Weighted Anderson clusters for the spin-(½, 3/2, ½) Heisenberg three-leg ladder

Each cell n ∈ ℤ has spins aₙ, bₙ and cₙ of lengths ½, 3/2 and ½ (ħ = 1), and

H = Σₙ [−aₙ·aₙ₊₁ − bₙ·bₙ₊₁ − cₙ·cₙ₊₁ + 2 (aₙ·bₙ + bₙ·cₙ)].

Bound the ground-state energy per cell, e, by sharing each coupling among its copies in a finite cluster, equally and then optimally.

Gaps and percentage ranges come from the printed, rounded bounds, and the ranges are rounded outwards (lower ends down, upper ends up).

If the translates of K add up to H, then e is at least K's lowest level. All bounds are verified and rounded outwards. On the consecutive sites a₁, b₁, c₁, a₂, b₂, c₂ (written a₁…c₂), equal shares give

K = −a₁·a₂ − b₁·b₂ − c₁·c₂ + a₁·b₁ + a₂·b₂ + b₁·c₁ + b₂·c₂.

The lowest sectors of K begin at −3.610 for total spin 0 (6 multiplets), −7.083 for 1 (14), −5.961 for 2 (15) and −4.358 for 3 (11). So e ≥ −7.083.

On b₁…b₃, equal shares give

K = −a₂·a₃ − (1/2) (b₁·b₂ + b₂·b₃) − c₁·c₂ + a₂·b₂ + a₃·b₃ + b₁·c₁ + b₂·c₂.

The lowest sectors of K begin at −5.364 for total spin ½ (29 multiplets), −6.179 for 3/2 (46), −7.0381 for 5/2 (45) and −5.660 for 7/2 (32). So e ≥ −7.039.

The lowest multiplet has ⟨a₂·b₂⟩ = −1.11 and ⟨a₃·b₃⟩ = −1.19; ⟨b₁·c₁⟩ = −1.19 and ⟨b₂·c₂⟩ = −1.11. To first order, moving part of a positive coupling to a copy with a higher mean raises the level. Optimizing and rounding gives

K = −a₂·a₃ − 0.5 b₁·b₂ − 0.5 b₂·b₃ − c₁·c₂ + 1.5 a₂·b₂ + 0.5 a₃·b₃ + 0.5 b₁·c₁ + 1.5 b₂·c₂.

The lowest sectors of K begin at −5.491 for total spin ½, −6.224 for 3/2, −6.998 for 5/2 and −5.982 for 7/2. So e ≥ −6.998.

Matrix-product states of bond dimension χ give e ≤ −6.652 (χ = 2), −6.782 (χ = 4), −6.824 (χ = 8) and −6.826 (χ = 16 to 48). For 8 of the 15 clusters tried, picked by their results, the table has the lower bound with equal shares, that level's total spin, and the bound with optimized shares. A gap is the distance to −6.826 as a fraction of |e| ≈ 6.826.

cluster | spins | states | equal shares | total spin | gap | optimized | gap | time
a₁…c₂ | 6 | 256 | −7.083 | 1 | 3.8% | −7.083 | 3.8% | 0.01 s
b₁…b₃ | 7 | 1024 | −7.039 | 5/2 | 3.1% | −6.998 | 2.5% | 0.04 s
c₁…a₄ | 8 | 1024 | −7.105 | 0 | 4.1% | −7.083 | 3.8% | 0.05 s
a₁…b₃ | 8 | 2048 | −6.999 | 2 | 2.5% | −6.964 | 2.0% | 0.1 s
b₁…c₃ | 8 | 2048 | −6.999 | 2 | 2.5% | −6.964 | 2.0% | 0.1 s
a₁…c₃ | 9 | 4096 | −6.971 | 3/2 | 2.1% | −6.941 | 1.7% | 0.2 s
b₁…b₄ | 10 | 16384 | −6.969 | 3 | 2.1% | −6.921 | 1.4% | 0.8 s
c₁…a₅ | 11 | 16384 | −6.984 | ½ | 2.3% | −6.941 | 1.7% | 2 s

So −6.921 ≤ e ≤ −6.826. The lower bound comes from the row b₁…b₄, whose shares are listed below. Optimized, a₁…b₃ already beats the −6.969 of ten spins with equal shares. On a₁…b₃ optimizing gains 0.035. With the rest kept equal, reweighting aₙ·aₙ₊₁ and bₙ·bₙ₊₁ alone recovers 8% of the unrounded gain; aₙ·bₙ and bₙ·cₙ alone, 99% (separate gains need not add up).

On b₁…b₄, the rounded shares below, listed from left to right, prove e ≥ −6.921. At the optimum, some state of the lowest level gives all copies of a term one mean. The means are uncertified.

term | copies' means at equal shares | new shares | common mean at the optimum | trial state
aₙ·aₙ₊₁ | 0.20, 0.20 | −0.56, −0.44 | 0.205 | 0.199
bₙ·bₙ₊₁ | 2.01, 1.98, 2.01 | −0.26, −0.48, −0.26 | 1.973 | 1.935
cₙ·cₙ₊₁ | 0.20, 0.20 | −0.44, −0.56 | 0.205 | 0.199
aₙ·bₙ | −1.12, −1.10, −1.20 | 0.84, 0.94, 0.22 | −1.135 | −1.123
bₙ·cₙ | −1.20, −1.10, −1.12 | 0.22, 0.94, 0.84 | −1.135 | −1.123

The classical energy is −5.75, so fluctuations deepen it by 18.7 to 20.4%. Linear spin-wave theory gives −6.6686, above [−6.921, −6.826].

With coupling J on aₙ·bₙ and bₙ·cₙ, the cluster b₁…b₃ has these rounded best shares. The upper bounds use χ ≤ 16.

J | equal-share bound | shares of bₙ·bₙ₊₁ | aₙ·bₙ | bₙ·cₙ | e ≥ | e ≤
0.5 | −3.731 | −0.5, −0.5 | 0.4, 0.1 | 0.1, 0.4 | −3.722 | −3.644
1 | −4.792 | −0.5, −0.5 | 0.75, 0.25 | 0.25, 0.75 | −4.769 | −4.651
3 | −9.374 | −0.5, −0.5 | 2.25, 0.75 | 0.75, 2.25 | −9.327 | −9.120
4 | −11.758 | −0.5, −0.5 | 3, 1 | 1, 3 | −11.712 | −11.478